A particle in a wavy disc with the harmonics 1 and 6

A hard wall follows (ρ cos t, ρ sin t), with ρ = 1 + 0.2 cos t + 0.02 cos 6t. Bound the lowest eigenvalue λ of the continuum −∇² inside.

Bounds, including those on the sums u and v, are rounded outwards (lower ones down, upper ones up). Percentages come from the printed bounds.

The area is 1.0202π, so Faber–Krahn gives λ ≥ 5.668. In polar coordinates, these two sums solve −∇²ψ = k²ψ exactly, for k = 2.35 and 2.41:

u = J₀(2.35r) + 0.47 J₁(2.35r) cos θ + 0.03 J₂(2.35r) cos 2θ + 0.02 J₃(2.35r) cos 3θ − 0.03 J₄(2.35r) cos 4θ − 0.06 J₅(2.35r) cos 5θ + 4.6 J₆(2.35r) cos 6θ
v = J₀(2.41r) + 0.52 J₁(2.41r) cos θ + 0.02 J₂(2.41r) cos 2θ + 0.03 J₃(2.41r) cos 3θ − 0.12 J₄(2.41r) cos 4θ + 0.09 J₅(2.41r) cos 5θ + 3.6 J₆(2.41r) cos 6θ

Along the part of the wall that symmetry doesn't repeat, with each term rounded to four decimals and left out if that gives zero:

t | r | u on the wall | v on the wall
0° | 1.220 | −0.2117 + 0.1819 + 0.0145 + 0.0057 − 0.0034 − 0.0021 + 0.0411 = 0.0260 | −0.2391 + 0.1877 + 0.0097 + 0.0090 − 0.0149 + 0.0036 + 0.0368 = −0.0072
15° | 1.193 | −0.1867 + 0.1854 + 0.0124 + 0.0039 − 0.0016 − 0.0005 = 0.0129 | −0.2150 + 0.1929 + 0.0084 + 0.0061 − 0.0070 + 0.0008 = −0.0138
30° | 1.153 | −0.1469 + 0.1785 + 0.0071 + 0.0014 + 0.0014 − 0.0303 = 0.0112 | −0.1765 + 0.1876 + 0.0048 + 0.0063 − 0.0024 − 0.0272 = −0.0074
45° | 1.141 | −0.1346 + 0.1485 − 0.0035 + 0.0028 + 0.0011 = 0.0143 | −0.1645 + 0.1565 − 0.0056 + 0.0121 − 0.0019 = −0.0034
60° | 1.120 | −0.1117 + 0.1085 − 0.0069 − 0.0048 + 0.0013 − 0.0007 + 0.0258 = 0.0115 | −0.1421 + 0.1149 − 0.0047 − 0.0076 + 0.0057 + 0.0012 + 0.0232 = −0.0094
75° | 1.052 | −0.0342 + 0.0613 − 0.0115 − 0.0030 − 0.0011 − 0.0011 = 0.0104 | −0.0655 + 0.0657 − 0.0078 − 0.0047 − 0.0046 + 0.0018 = −0.0151
90° | 0.980 | 0.0539 − 0.0124 − 0.0017 − 0.0123 = 0.0275 | 0.0225 − 0.0085 − 0.0073 − 0.0111 = −0.0044
105° | 0.948 | 0.0947 − 0.0671 − 0.0104 + 0.0024 − 0.0007 + 0.0007 = 0.0196 | 0.0635 − 0.0730 − 0.0071 + 0.0038 − 0.0033 − 0.0011 = −0.0172
120° | 0.920 | 0.1316 − 0.1319 − 0.0058 + 0.0031 + 0.0007 + 0.0003 + 0.0086 = 0.0066 | 0.1008 − 0.1439 − 0.0040 + 0.0050 + 0.0029 − 0.0005 + 0.0078 = −0.0319
135° | 0.859 | 0.2137 − 0.1913 + 0.0019 + 0.0011 − 0.0003 = 0.0251 | 0.1842 − 0.2101 + 0.0030 + 0.0046 + 0.0005 = −0.0178
150° | 0.807 | 0.2842 − 0.2366 + 0.0049 + 0.0004 − 0.0003 − 0.0041 = 0.0485 | 0.2561 − 0.2611 + 0.0034 + 0.0018 + 0.0005 − 0.0037 = −0.0030
165° | 0.807 | 0.2841 − 0.2639 + 0.0085 − 0.0016 − 0.0004 + 0.0001 = 0.0268 | 0.2560 − 0.2912 + 0.0059 − 0.0026 − 0.0018 − 0.0001 = −0.0338
180° | 0.820 | 0.2661 − 0.2728 + 0.0101 − 0.0024 − 0.0009 + 0.0004 + 0.0045 = 0.0050 | 0.2376 − 0.3006 + 0.0069 − 0.0038 − 0.0039 − 0.0006 + 0.0040 = −0.0604

A fine grid with a bound on the second derivative proves u ≥ 0.0050 and v ≤ −0.0024 on the whole wall. As v(0) = 1, a nodal domain of v lies inside, so λ ≤ 2.41² = 5.8081. If u were negative somewhere inside, that nodal domain would have the level 2.35², and so by Faber–Krahn an area of at least 1.047π. The area 1.0202π is too small. So u is positive, and by Barta λ ≥ 2.35² = 5.5225, which falls short of the first bound. Linear programs for the coefficients, which must leave a margin for the gaps in the grid, give:

highest order | lower | upper | gap/upper | time
0 | 3.88 | 9.02 | 57% | 0.3 s
1 | 5.36 | 6.03 | 11% | 0.4 s
2 | 5.44 | 5.91 | 8.0% | 0.4 s
4 | 5.45 | 5.90 | 7.6% | 0.5 s
7 | 5.640 | 5.728 | 1.5% | 0.7 s
11 | 5.675 | 5.693 | 0.32% | 1.1 s
17 | 5.6817 | 5.6863 | 0.081% | 1.6 s

The best lower bound, 5.6817, beats Faber–Krahn by 0.24%.